Finite-size gap criteria for a 4-state chain with a matrix-product ground state

On an infinite chain with the states |0⟩, |1⟩, |2⟩, |3⟩, Ω has amplitudes ⋯A(s₁)A(s₂)⋯, where
A(0) = [[0,1], [2,2]]
A(1) = [[1,1], [−2,2]]
A(2) = [[0,1], [0,3]]
A(3) = [[1,2], [−2,0]]
In H = Σhᵢ, each h projects 2 adjacent sites on the kernel of their density matrix in Ω. Bound the bulk gap Δ.

All bounds are rounded outwards (lower ones down, upper ones up). The percentage width comes from the printed bounds.

The entries of A(s₁)A(s₂) give the 2-site states that occur in Ω:
(1,1): 2|00⟩ − 2|01⟩ − 2|03⟩ + 2|10⟩ − |11⟩ − |13⟩ + 2|20⟩ − 2|21⟩ − 2|23⟩ + 4|30⟩ − 3|31⟩ − 3|33⟩
(1,2): 2|00⟩ + 2|01⟩ + 3|02⟩ + 3|10⟩ + 3|11⟩ + 4|12⟩ + 2|13⟩ + 2|20⟩ + 2|21⟩ + 3|22⟩ + 5|30⟩ + 5|31⟩ + 7|32⟩ + 2|33⟩
(2,1): 4|00⟩ − 2|01⟩ − 2|03⟩ + 4|10⟩ − 6|11⟩ − 6|13⟩ + 6|20⟩ − 6|21⟩ − 6|23⟩ − 2|31⟩ − 2|33⟩
(2,2): 6|00⟩ + 6|01⟩ + 8|02⟩ + 4|03⟩ + 2|10⟩ + 2|11⟩ + 4|12⟩ − 4|13⟩ + 6|20⟩ + 6|21⟩ + 9|22⟩ − 2|30⟩ − 2|31⟩ − 2|32⟩ − 4|33⟩
They span 4 of 16 dimensions. Products of length 1 span all 2×2 matrices and 2 sites have exactly 4 zero-energy states. So on any longer stretch those differ only by their end indices, and Ω is the infinite chain's only one. The range of h is the orthogonal complement, spanned by these vectors:
|00⟩ − |02⟩ − |10⟩ + |12⟩
|01⟩ − |02⟩ − |03⟩ + |11⟩ − |13⟩
|00⟩ − |01⟩ + |11⟩ + |13⟩ − |23⟩ − |30⟩
|00⟩ − |02⟩ + |10⟩ + |11⟩ − |32⟩ + |33⟩
|00⟩ − |10⟩ − |20⟩ − |23⟩ + |31⟩ − |33⟩
|00⟩ − |10⟩ − |21⟩ + |23⟩ + |31⟩ − |33⟩
|01⟩ + |02⟩ − |03⟩ − |11⟩ − |12⟩ + |13⟩
|01⟩ + |02⟩ − |11⟩ − |20⟩ − |21⟩ + |23⟩ − |31⟩ + |32⟩
|00⟩ − |01⟩ + |02⟩ − |03⟩ − |11⟩ − |12⟩ + |21⟩ + |23⟩ + |33⟩
2|00⟩ + |01⟩ − 2|22⟩ + |23⟩
|00⟩ + |03⟩ − |11⟩ − 2|12⟩ + |21⟩ + |30⟩ + |33⟩
|00⟩ + |02⟩ − |03⟩ − |10⟩ + |11⟩ + |12⟩ − |20⟩ − |21⟩ − |23⟩ − |32⟩ + |33⟩

H² is H plus anticommutators, and only those of overlapping terms can be negative. Projectors obey {h₁,h₂} ≥ −c(h₁ + h₂), where c² is the largest eigenvalue x < 1 of h₁h₂. Its distinct blocks with such an x above 0:
On the 64 states connected to |000⟩ h₁ and h₂ have ranks 48 and 48; x = 0.6054
So c ≤ 0.779: H² ≥ (1 − 2c)H has coefficient −0.558 and fails.

Finite-size criteria. Let εₘ be the least nonzero level of m consecutive terms. Here ε₄ ≥ 0.1853, so for weights wⱼ the translates of (Σwⱼhⱼ)² sum to at least ε₄(Σwⱼ)²H/4, by Cauchy–Schwarz. That sum counts the products of terms n apart with weight qₙ = Σwⱼwⱼ₊ₙ. Compared with q₁H², it lacks only products of commuting terms, which are ≥ 0, and h² = h bounds its excess.
Knabe's flat weights: w = (1, 1, 1, 1), q = (4, 3, 2, 1), so 3H² + H ≥ (4²/4)·0.1853H, which is empty unless ε₄ > 1/4.
Gosset and Mozgunov's j(m + 1 − j): w = (2, 3, 3, 2), q = (26, 21, 12, 4), so 21H² + 5H ≥ (10²/4)·0.1853H, which is empty unless ε₄ > 1/5.

The transfer map E(X) = ΣA(s)XA(s)ᵀ is [[2,3,3,7], [−4,2,−4,7], [−4,−4,2,7], [12,0,0,17]] on X₁₁,X₁₂,X₂₁,X₂₂. From (x − 6)(x − 22)(x² + 5x + 46) = 0 its top eigenvalue is λ = 22, with left eigenvector L = [[8,1], [1,14]] and right R = [[15,8], [8,36]]. The next in modulus is 6.78e^(±0.62πi), so the correlation length is 0.850.

One site has density matrix [[2108,859,2090,−221], [859,1290,1446,666], [2090,1446,2520,96], [−221,666,96,1122]]/7040. A single mode Σₓe^(ikx)(Oₓ − ⟨O⟩)Ω is orthogonal to Ω, so Δ is at most its energy f/S, where f and S are the Fourier sums over all x of ⟨O₀†HOₓ⟩ and of the connected Cₓ = ⟨O₀†Oₓ⟩. Cₓ and S come from unrounded values. The 9 best distinct bounds from the |s⟩⟨t|, with k the best multiple of π/2 or π/3 for each O:
O | ⟨O⟩ | C₀, C₁, C₂ | f | k | S | Δ ≤
|0⟩⟨1| | 0.122 | 0.168, 0.0123, −0.00128 | 0.2370 + 0.03537 cos k | 2π/3 | 0.1614 | 1.36
|0⟩⟨3| | −0.0314 | 0.158, −0.0155, 0.00918 | 0.2010 − 0.001790 cos k | π | 0.1988 | 1.03
|1⟩⟨0| | 0.122 | 0.285, 0.0123, −0.00128 | 0.376 − 0.0120 cos k | 0 | 0.312 | 1.17
|1⟩⟨3| | 0.0946 | 0.150, 0.0253, 0.00680 | 0.222 + 0.0154 cos k | 0 | 0.214 | 1.11
|2⟩⟨3| | 3/220 | 0.159, 27/96800, 0.0184 | 0.209 + 0.000650 cos k | 0 | 0.202 | 1.04
|3⟩⟨0| | −0.0314 | 0.298, −0.0155, 0.00918 | 0.27237 + 0.0070414 cos k | π | 0.33889 | 0.783
|3⟩⟨1| | 0.0946 | 0.174, 0.0253, 0.00680 | 0.205 + 0.0509 cos k | 0 | 0.238 | 1.08
|3⟩⟨2| | 3/220 | 0.358, 27/96800, 0.0184 | 0.3521 + 0.03186 cos k | π | 0.3867 | 0.829
|3⟩⟨3| | 51/320 | 0.134, 0.0130, −0.00684 | 0.1494 + 0.01068 cos k | π/2 | 0.1488 | 1.01
Optimizing a plane wave of one tensor B that replaces the A's on 1, 2, 3, 4 sites (12, 48, 192, 768 parameters, 5 s) gives Δ ≤ 0.195, 0.1889, 0.1885, 0.1885 at k = 7π/12.

The lower bounds from each length follow, but no length makes a finite-size criterion positive. A semidefinite program also finds a γ for which H² − γH splits into positive m-term pieces and positive distant products, so Δ ≥ γ.
m | largest matrix | εₘ ≥ | unknowns in the program | γ | seconds
2 | 64 | 0.2219 | 78 | 0.0629 | 0.06
3 | 256 | 0.1944 | 1830 | 0.1795 | 4
4 | 1024 | 0.1853 | – | not run | 1

So 0.1795 ≤ Δ ≤ 0.1885, a width of 4.8% of the upper bound.

Multiplying A(2) by t and rebuilding h gives these brackets, from γ on 3 terms and B on 3 sites:
t | correlation length | Δ
1/3 | 1.17 | 0.0891 to 0.118
1/2 | 1.10 | 0.111 to 0.134
1 | 0.850 | 0.179 to 0.189
2 | 0.522 | 0.229 to 0.230
3 | 0.388 | 0.248 to 0.250